Adsorbed layer on the triangular lattice, with V₁, V₂, V₃, W₁ and W₂

The infinite triangular lattice consists of the integer points (x, y), with metric R² = x² + xy + y². Each site has an occupation n = 0 or 1, and H = Σ V nᵢnⱼ + Σ W nᵢnⱼnₖ, counting each pair once, with couplings labelled by symmetry class. The particles model adatoms on the fcc hollow sites of a (111) face, ignoring any lower symmetry of the substrate. W₁ acts on every image of the equilateral triangle (0,0), (1,0), (0,1) (2 per site). W₂ acts on every image of the triangle (0,0), (1,0), (1,1) (6 per site).

class | R² | example | pairs per site
1 | 1 | (0,0) to (1,0) | 3
2 | 3 | (0,0) to (1,1) | 3
3 | 4 | (0,0) to (2,0) | 3

Bound the least energy per site E₀ at each coverage θ from 0 to 1/2, for (V₁, V₂, V₃, W₁, W₂) = (6, 2, 2, 2, 1), (20, 6, 4, 3, −1), (6, 1, 2, 3, 1), (4, 1, 1, 2, 1), (5, 2, 1, 2, 1) and (6, 2, 1, −1, 1).

With spatial averages θ = ⟨n⟩, P = ⟨nᵢnⱼ⟩ and T = ⟨nᵢnⱼnₖ⟩, the energy per site is E = 3V₁P₁ + 3V₂P₂ + 3V₃P₃ + 2W₁T₁ + 6W₂T₂. An inequality that holds in every state of a small cluster can be averaged over all the cluster's symmetry images. That makes it a linear constraint on these moments in any configuration, periodic or not. Below, a, b, c, … are the values on a cluster's sites, in order, and brackets give the classes of their pairs. Coexisting domains of two structures attain the chord between their points (θ, E). Kanamori's method proves a chord to be E₀ by writing E minus the chord as a sum of nonnegative terms.

For (6, 2, 2, 2, 1), E = 18P₁ + 6P₂ + 6P₃ + 4T₁ + 6T₂. A search of periodic cells suggests these structures, with moments (θ, P₁, P₂, P₃, T₁, T₂):
I: the empty lattice; (0, 0, 0, 0, 0, 0); E = 0
II: particles only where 2x − y ≡ 0 mod 7 (7-site √7×√7 cell); (1/7, 0, 0, 0, 0, 0); E = 0
III: particles only where x − y ≡ 0 mod 5 (5-site cell); (1/5, 0, 1/15, 0, 0, 0); E = 2/5
IV: particles only where x − y ≡ 0 mod 3 (3-site √3×√3 cell); (1/3, 0, 1/3, 0, 0, 0); E = 2
V: particles only where x − y ≡ 0, 2 mod 5 (5-site cell); (2/5, 1/15, 4/15, 2/15, 0, 0); E = 18/5
VI: particles only where x − y ≡ 0, 1 mod 4 (4-site cell); (1/2, 1/6, 1/3, 1/6, 0, 1/12); E = 13/2

Chord I–II is exact, as E = 18P₁ + 6P₂ + 6P₃ + 4T₁ + 6T₂ ≥ 0.
On the centred hexagon a (1,0), b (2,0), c (0,1), d (1,1), e (2,1), f (0,2), g (1,2) [ab, ac, ad, bd, be, cd, cf, de, df, dg, eg, fg in class 1; ae, af, bc, bg, cg, ef in 2; ag, bf, ce in 3], the integer N = a+b+c+d+e+f+g has ⟨N⟩ = 7θ and ⟨N²⟩ = 7θ + 24P₁ + 12P₂ + 6P₃, so (N−1)(N−2) ≥ 0 gives L₁ = 1 − 7θ + 12P₁ + 6P₂ + 3P₃ ≥ 0.
Chord II–III is exact, as E − (7θ − 1) = L₁ + 6P₁ + 3P₃ + 4T₁ + 6T₂ ≥ 0.
On the 6-site cluster a (0,0), b (1,0), c (2,0), d (0,1), e (1,1), f (0,2) [ab, ad, bc, bd, be, ce, de, df, ef in 1; ae, bf, cd in 2; ac, af, cf in 3], N = a+b+c+d+e+f has ⟨N⟩ = 6θ and ⟨N²⟩ = 6θ + 18P₁ + 6P₂ + 6P₃, so (N−1)(N−2) ≥ 0 gives L₂ = 1 − 6θ + 9P₁ + 3P₂ + 3P₃ ≥ 0.
Chord III–IV is exact, as E − (12θ − 2) = 2L₂ + 4T₁ + 6T₂ ≥ 0.
On the sites of L₂, N = a+b+c+d+e+f has ⟨N⟩ = 6θ and ⟨N²⟩ = 6θ + 18P₁ + 6P₂ + 6P₃, so (N−2)(N−3) ≥ 0 gives L₃ = 1 − 4θ + 3P₁ + P₂ + P₃ ≥ 0.
Chord IV–V is exact, as E − (24θ − 6) = 6L₃ + 4T₁ + 6T₂ ≥ 0.
On a (0,0), b (1,0), c (2,0), d (0,1), e (1,1), add these lines, whose means follow the arrows:
  d + e → 2θ
  −(ad + bd + be + ce) − 2de → −6P₁
  −(ae + cd) → −2P₂
  ac → P₃
  2bde + abd + bce → 4T₁
  2(ade + cde) + abe + bcd → 6T₂
Over 2⁵ states the least sum is 0, so L₄ = 2θ − 6P₁ − 2P₂ + P₃ + 4T₁ + 6T₂ ≥ 0.
On the sites of L₁, N = a+b+c+2d+e+f+g has ⟨N⟩ = 8θ and ⟨N²⟩ = 10θ + 36P₁ + 12P₂ + 6P₃, so (N−3)(N−4) ≥ 0 gives L₅ = 6 − 23θ + 18P₁ + 6P₂ + 3P₃ ≥ 0.
Chord V–VI is exact, as E − (29θ − 8) = 2L₃ + L₄ + L₅ ≥ 0.

So at chemical potential μ the ground state has θ = 1/7 for 0 < μ < 7, θ = 1/5 for 7 < μ < 12, θ = 1/3 for 12 < μ < 24 and θ = 2/5 for 24 < μ < 29. A linear program at fixed θ also bounds E₀, starting from the range that the one-site moment leaves each term alone (Fréchet's inequalities). The table gives its bound at the θ of II, III, IV, V and VI as larger clusters are admitted, and the worst gap there, relative to the 9/4 by which VI beats a random arrangement with the same θ, which has E = 35/4.

θ | 1/7 | 1/5 | 1/3 | 2/5 | 1/2 | gap
each term alone (Fréchet) | 0 | 0 | 0 | 0 | 0 | 289%
plus L on ≤ 5 sites | 0 | 0 | 0 | 0 | 0 | 289%
plus L on ≤ 6 sites | 0 | 2/5 | 2 | 18/5 | 6 | 22%
plus L on ≤ 7 sites | 0 | 2/5 | 2 | 18/5 | 13/2 | 0

For (20, 6, 4, 3, −1), E = 60P₁ + 18P₂ + 12P₃ + 6T₁ − 6T₂. The candidates are:
I: θ = 0, E = 0
II: θ = 1/7, E = 0
III: θ = 1/5, E = 6/5
VII: particles only where x − y ≡ 0 mod 4 (4-site cell); (1/4, 0, 1/12, 1/12, 0, 0); E = 5/2
IV: θ = 1/3, E = 6
VIII: particles only at (0,0), (3,0), (1,1), (0,2), (2,2), (2,3), with periods (4,0), (0,4) (16-site 4×4 cell); (3/8, 1/16, 3/16, 1/8, 0, 0); E = 69/8
VI: θ = 1/2, E = 35/2

On (0,0), (1,0), (1,1) [ab, bc in class 1; abc in T₂], ⟨ab(1−c) + bc(1−a)⟩ = 2P₁ − 2T₂, so L₆ = P₁ − T₂ ≥ 0.
Chord I–II is exact, as E = 6L₆ + 54P₁ + 18P₂ + 12P₃ + 6T₁ ≥ 0.
Chord II–III is exact, as E − (21θ − 3) = 3L₁ + 6L₆ + 18P₁ + 3P₃ + 6T₁ ≥ 0.
Chord III–VII is exact, as E − (26θ − 4) = 2L₁ + 2L₂ + 6L₆ + 12P₁ + 6T₁ ≥ 0.
On the sites of L₁, N = a+b+c+2d+e+f+g has ⟨N⟩ = 8θ and ⟨N²⟩ = 10θ + 36P₁ + 12P₂ + 6P₃, so (N−2)(N−3) ≥ 0 gives L₇ = 1 − 5θ + 6P₁ + 2P₂ + P₃ ≥ 0.
Chord VII–IV is exact, as E − (42θ − 8) = 2L₂ + 6L₆ + 6L₇ + 6T₁ ≥ 0.
On the rhombus a (0,0), b (1,0), c (0,1), d (1,1) [ab, ac, bc, bd, cd in 1; ad in 2; abc, bcd in T₁; abd, acd in T₂], ⟨abc(1−d) + bcd(1−a) + 2(1−a)(1−b)(1−c)(1−d)⟩ = 2 − 8θ + 10P₁ + 2P₂ − 2T₁ − 4T₂, so L₈ = 1 − 4θ + 5P₁ + P₂ − T₁ − 2T₂ ≥ 0.
Chord IV–VIII is exact, as E − (63θ − 15) = 9L₃ + 3L₇ + 3L₈ + 9T₁ ≥ 0.
Chord VIII–VI is exact, as E − (71θ − 18) = 9L₃ + L₅ + 3L₈ + 9T₁ ≥ 0.
So θ = 1/7 for 0 < μ < 21, θ = 1/5 for 21 < μ < 26, θ = 1/4 for 26 < μ < 42, θ = 1/3 for 42 < μ < 63 and θ = 3/8 for 63 < μ < 71. At θ = 1/2 the linear program's bound, with Fréchet's inequalities always kept, drops from 35/2 to 67/4 without L₃, 84/5 without L₅ and 17 without L₈. No other single L matters there.

For (6, 1, 2, 3, 1), E = 18P₁ + 3P₂ + 6P₃ + 6T₁ + 6T₂. The candidates are:
I: θ = 0, E = 0
II: θ = 1/7, E = 0
III: θ = 1/5, E = 1/5
IV: θ = 1/3, E = 1
VI: θ = 1/2, E = 11/2

Chord I–II is exact, as E = 18P₁ + 3P₂ + 6P₃ + 6T₁ + 6T₂ ≥ 0.
Chord II–III is exact, as E − ((7/2)θ − 1/2) = (1/2)L₁ + 12P₁ + (9/2)P₃ + 6T₁ + 6T₂ ≥ 0.
Chord III–IV is exact, as E − (6θ − 1) = L₂ + 9P₁ + 3P₃ + 6T₁ + 6T₂ ≥ 0.
Chord IV–VI is exact, as E − (27θ − 8) = (7/2)L₃ + (5/2)L₄ + (9/2)L₈ + (1/2)T₁ ≥ 0.
So θ = 1/7 for 0 < μ < 7/2, θ = 1/5 for 7/2 < μ < 6 and θ = 1/3 for 6 < μ < 27. At θ = 1/2 the linear program's bound drops from 11/2 to 125/24 without L₃, 9/2 without L₄ and 5 without L₈. No other single L matters there.

For (4, 1, 1, 2, 1), E = 12P₁ + 3P₂ + 3P₃ + 4T₁ + 6T₂. The candidates are:
I: θ = 0, E = 0
II: θ = 1/7, E = 0
III: θ = 1/5, E = 1/5
IV: θ = 1/3, E = 1
V: θ = 2/5, E = 2
IX: particles only where y ≡ 0 mod 2 (2-site cell); (1/2, 1/6, 1/6, 1/2, 0, 0); E = 4

Chord I–II is exact, as E = 12P₁ + 3P₂ + 3P₃ + 4T₁ + 6T₂ ≥ 0.
Chord II–III is exact, as E − ((7/2)θ − 1/2) = (1/2)L₁ + 6P₁ + (3/2)P₃ + 4T₁ + 6T₂ ≥ 0.
Chord III–IV is exact, as E − (6θ − 1) = L₂ + 3P₁ + 4T₁ + 6T₂ ≥ 0.
Chord IV–V is exact, as E − (15θ − 4) = (5/2)L₃ + (1/2)L₄ + (3/2)L₈ + (7/2)T₁ + 6T₂ ≥ 0.
On the rhombus a (0,0), b (1,0), c (0,1), d (1,1) [ab, ac, bd, cd in 1; ad in 2; abc, bcd in T₁; abd, acd in T₂], ⟨2abcd + a(1−b)(1−c)(1−d) + d(1−a)(1−b)(1−c)⟩ = 2θ − 4P₁ − 2P₂ + 2T₁ + 4T₂, so L₉ = θ − 2P₁ − P₂ + T₁ + 2T₂ ≥ 0.
Chord V–IX is exact, as E − (20θ − 6) = L₅ + 3L₉ + T₁ ≥ 0.
So θ = 1/7 for 0 < μ < 7/2, θ = 1/5 for 7/2 < μ < 6, θ = 1/3 for 6 < μ < 15 and θ = 2/5 for 15 < μ < 20. At θ = 1/2 the linear program's bound drops from 4 to 7/2 without L₅ and 61/16 without L₉. No other single L matters there.

For (5, 2, 1, 2, 1), E = 15P₁ + 6P₂ + 3P₃ + 4T₁ + 6T₂. The candidates are:
I: θ = 0, E = 0
II: θ = 1/7, E = 0
X: particles only at (0,0), with periods (2,0), (0,2) (4-site 2×2 cell); (1/4, 0, 0, 1/4, 0, 0); E = 3/4
XI: particles only where 2x − y ≡ 0, 2 mod 7 (7-site √7×√7 cell); (2/7, 1/21, 1/21, 1/21, 0, 0); E = 8/7
VIII: θ = 3/8, E = 39/16
XII: particles only where 4x − y ≡ 0, 1, 3, 8 mod 10 (10-site cell); (2/5, 1/10, 1/10, 4/15, 0, 0); E = 29/10
IX: θ = 1/2, E = 5

Chord I–II is exact, as E = 15P₁ + 6P₂ + 3P₃ + 4T₁ + 6T₂ ≥ 0.
Chord II–X is exact, as E − (7θ − 1) = L₁ + 3P₁ + 4T₁ + 6T₂ ≥ 0.
Chord X–XI is exact, as E − (11θ − 2) = (1/2)L₁ + (3/2)L₇ + 4T₁ + 6T₂ ≥ 0.
On the sites of L₁, N = a+b+c+d+e+f+g has ⟨N⟩ = 7θ and ⟨N²⟩ = 7θ + 24P₁ + 12P₂ + 6P₃, so (N−2)(N−3) ≥ 0 gives L₁₀ = 3 − 14θ + 12P₁ + 6P₂ + 3P₃ ≥ 0.
Chord XI–VIII is exact, as E − ((29/2)θ − 3) = (3/2)L₇ + (1/2)L₁₀ + 4T₁ + 6T₂ ≥ 0.
Chord VIII–XII is exact, as E − ((37/2)θ − 9/2) = (1/2)L₅ + (1/2)L₁₀ + 4T₁ + 6T₂ ≥ 0.
On the centred triangle a (1,−1), b (−1,0), c (0,0), d (0,1) [ac, bc, cd in 1; ab, ad, bd in 2], N = a+b+c+d has ⟨N⟩ = 4θ and ⟨N²⟩ = 4θ + 6P₁ + 6P₂, so (N−1)(N−2) ≥ 0 gives L₁₁ = 1 − 4θ + 3P₁ + 3P₂ ≥ 0.
On the centred hexagon a (1,0), b (2,0), c (0,1), d (1,1), e (2,1), f (0,2), g (1,2), add:
  −3(a + b + c + e + f + g) − 4d → −22θ
  ad + bd + cd + de + df + dg → 6P₁
  ae + af + bc + bg + cg + ef → 6P₂
  2(ag + bf + ce) → 6P₃
  2(abd + acd + bde + cdf + deg + dfg) → 12T₁
  2(abc + abe + acf + beg + cfg + efg) + ade + adf + bcd + bdg + cdg + def → 18T₂
Over 2⁷ states the least sum is −6, so L₁₂ = 3 − 11θ + 3P₁ + 3P₂ + 3P₃ + 6T₁ + 9T₂ ≥ 0.
Chord XII–IX is exact, as E − (21θ − 11/2) = (3/4)L₅ + (1/4)L₁₁ + (1/4)L₁₂ + (5/2)T₁ + (15/4)T₂ ≥ 0.
So θ = 1/7 for 0 < μ < 7, θ = 1/4 for 7 < μ < 11, θ = 2/7 for 11 < μ < 29/2, θ = 3/8 for 29/2 < μ < 37/2 and θ = 2/5 for 37/2 < μ < 21.

For (6, 2, 1, −1, 1), E = 18P₁ + 6P₂ + 3P₃ − 2T₁ + 6T₂. The candidates are:
I: θ = 0, E = 0
II: θ = 1/7, E = 0
X: θ = 1/4, E = 3/4
VIII: θ = 3/8, E = 21/8
XIII: particles only where 2x − y ≡ 0, 1, 3 mod 7 (7-site √7×√7 cell); (3/7, 1/7, 1/7, 1/7, 1/14, 0); E = 26/7
XIV: particles only at (2,−1), (−1,0), (0,0), (4,0), (5,0), (−1,1), (1,1), (2,1), (4,1), (1,2), (0,4), (0,5), with periods (3,3), (−3,6) (27-site 3√3×3√3 cell); (4/9, 4/27, 5/27, 4/27, 2/27, 0); E = 110/27
IX: θ = 1/2, E = 11/2

On the rhombus a (0,0), b (1,0), c (0,1), d (1,1) [bc in class 1; abc, bcd in T₁; abd, acd in T₂], ⟨abd(1−c) + acd(1−b) + 2bc(1−a)(1−d)⟩ = 2P₁ − 4T₁ + 2T₂, so L₁₃ = P₁ − 2T₁ + T₂ ≥ 0.
Chord I–II is exact, as E = L₁₃ + 17P₁ + 6P₂ + 3P₃ + 5T₂ ≥ 0.
Chord II–X is exact, as E − (7θ − 1) = L₁ + L₁₃ + 5P₁ + 5T₂ ≥ 0.
On the sites of L₁₂, add:
  −2(a + b + c + e + f + g) − 3d → −15θ
  2(ad + bd + cd + de + df + dg) + ab + ac + be + cf + eg + fg → 18P₁
  ae + af + bc + bg + cg + ef → 6P₂
  ag + bf + ce → 3P₃
  −(abd + acd + bde + cdf + deg + dfg) → −6T₁
  −(ade + adf + bcd + bdg + cdg + def) → −6T₂
Over 2⁷ states the least sum is −3, so L₁₄ = 1 − 5θ + 6P₁ + 2P₂ + P₃ − 2T₁ − 2T₂ ≥ 0.
Chord X–VIII is exact, as E − (15θ − 3) = 2L₇ + L₁₄ + 8T₂ ≥ 0.
Chord VIII–XIII is exact, as E − ((61/3)θ − 5) = (2/3)L₅ + L₁₄ + 8T₂ ≥ 0.
On the centred triangle a (1,−1), b (−1,0), c (0,0), d (0,1) [ac, bc, cd in class 1; abc, acd, bcd in T₂], L₁₅ = ⟨abcd + c(1−a)(1−b)(1−d)⟩ = θ − 3P₁ + 3T₂ ≥ 0.
Chord XIII–XIV is exact, as E − ((68/3)θ − 6) = L₅ + L₁₃ + (1/3)L₁₅ + 4T₂ ≥ 0.
On (0,0), (1,0), (0,1) [all pairs in class 1; abc in T₁], L₁₆ = ⟨(1−a)(1−b)(1−c)⟩ = 1 − 3θ + 3P₁ − T₁ ≥ 0.
Chord XIV–IX is not proved: E − ((77/3)θ − 96/13) = L₅ + (4/13)L₁₃ + (58/39)L₁₅ + (18/13)L₁₆ + (16/13)T₂ ≥ 0 falls 2/39 short.
So θ = 1/7 for 0 < μ < 7, θ = 1/4 for 7 < μ < 15, θ = 3/8 for 15 < μ < 61/3 and θ = 3/7 for 61/3 < μ < 68/3. This leaves out the structures next to an unproved chord. At θ = 1/2 the linear program's bound drops from 11/2 to 73/14 without L₅, 95/18 without L₁₅ and 16/3 without L₁₆. No other single L matters there.

The searches whose results were kept took 0.6 s, with candidate clusters and inequalities already listed.